Quantum energy of a crystal with the diamond structure at T = 1/8

An infinite crystal has lattice vectors (0, 2, 2), (2, 0, 2) and (2, 2, 0), with A of mass 1 at (0, 0, 0), (1, 1, 1). Each pair along a unit vector n has energy ½κ(n·(u − u′))² in its displacements, with κ = 3 at distance √3 and κ = 1 at distance 2√2. With ħ and Boltzmann's constant 1, bound W, the excess of the quantum over the classical mean energy per mode.

Bounds are rounded outwards (lower ones down, upper ones up), and the gaps between them come from the printed numbers.

W is the mean of g = T(y coth y − 1), y = 4√x, over the eigenvalues x = ω² of D, the matrix of force constants. As a sum of 2Tx/(x + ν²) over Matsubara frequencies ν, g(x) has derivatives of alternating sign. Since (a − b)² ≤ 2a² + 2b² for each spring, x is at most twice the highest ω² of one atom with the rest clamped, so x ≤ 16.

Each site has four springs of 3 and twelve springs of 1, so its own block of D has eigenvalues 8, 8, 8 and it adds to tr D² 3×8² + 4×9 + 12×1 = 240.

For k = 0, 1, …, the moments mₖ = ⟨xᵏ⟩ begin 1, 8, 80, 874, 9971, 116893, 1398761, 68097999/4. The means of (16 − x)xᵏ begin 8, 48, 406, 4013, 42643, 471527.

A Gauss, Radau or Lobatto rule replaces the spectrum by a few weighted nodes with the same moments up to order K, fixing none, one or both ends of x's range as nodes. The others are the roots of a polynomial that is orthogonal under the weight which vanishes at those ends. The rule integrates a Hermite interpolant of g, whose remainder has one sign, so rules with a node at 0 give lower bounds and the others upper bounds.
K = 1: Lobatto gives (1/2) g(0) + (1/2) g(16), so W ≥ 0.937.
   Gauss gives g(8), so W ≤ 1.290.
K = 2: Radau gives (1/5) g(0) + (4/5) g(10), so W ≥ 1.164.
   Radau gives (4/5) g(6) + (1/5) g(16) ≈ 0.880 + 0.375, so W ≤ 1.255.
K = 3: Lobatto gives (59/406) g(0) + 0.7525 g(203/24) + (37/362) g(16) ≈ 0 + 1.0002 + 0.1916, so W ≥ 1.191.
   Gauss, from the roots of 8x² − 117x + 296, gives 0.4153 g(3.254) + 0.5847 g(11.37) ≈ 0.323 + 0.913, so W ≤ 1.236.
K = 4: Radau, from the roots of 148x² − 2462x + 8451, gives (595/8451) g(0) + 0.426238 g(4.8419) + 0.503356 g(11.793) ≈ 0 + 0.416 + 0.801, so W ≥ 1.217.
   Radau, from the roots of 236x² − 3154x + 6947, gives 0.3555 g(2.782) + 0.6093 g(10.58) + 0.03521 g(16) ≈ 0.252 + 0.915 + 0.066, so W ≤ 1.233.
K = 5: Lobatto, from the roots of 27788x² − 417586x + 1208889, gives 0.04699 g(0) + 0.37415 g(3.9148) + 0.55788 g(11.113) + 0.02098 g(16) ≈ 0 + 0.3234 + 0.8601 + 0.0393, so W ≥ 1.2228.
   Gauss, from the roots of 2380x³ − 54482x² + 353673x − 550944, gives 0.279526 g(2.27705) + 0.37487 g(8.1676) + 0.345604 g(12.4469) ≈ 0.17596 + 0.48881 + 0.56645, so W ≤ 1.2313.
K = 6: Radau, from the roots of 61216x³ − 1551548x² + 11595690x − 22748373, gives 0.02655 g(0) + 0.31606 g(3.0704) + 0.41282 g(9.4010) + 0.244572 g(12.8740) ≈ 0 + 0.23740 + 0.58127 + 0.40820, so W ≥ 1.2268.
   Radau, from the roots of 908912x³ − 18650644x² + 106255206x − 146944035, gives 0.23946 g(2.042) + 0.29218 g(6.752) + 0.45752 g(11.726) + 0.010838 g(16) ≈ 0.1412 + 0.3431 + 0.7262 + 0.0203, so W ≤ 1.2308.

Gaps are relative to the last row's midpoint, W ≈ 1.23, and some odd K are skipped.
K | W ≥ | W ≤ | gap/W
6 | 1.2268 | 1.2308 | 0.33%
7 | 1.2277 | 1.2302 | 0.20%
8 | 1.2287 | 1.2300 | 0.11%
10 | 1.22931 | 1.22977 | 0.037%
12 | 1.22949 | 1.22967 | 0.015%
These rules and 12 exact moments took 0.6 s. The Wigner–Kirkwood series begins 16/3 − 512/9 + 894976/945 − 81682432/4725 ≈ −16392, with growing terms. At K = 8, knowing only x ≤ 32 gives W ≤ 1.2301, and having no ceiling W ≤ 1.2302, which multiply the gap by 1.1 and 1.2.

The derivatives of √x alternate too, so the K = 12 rules put the zero-point energy per mode at 1.35385 ≤ ⟨ω⟩/2 ≤ 1.35464.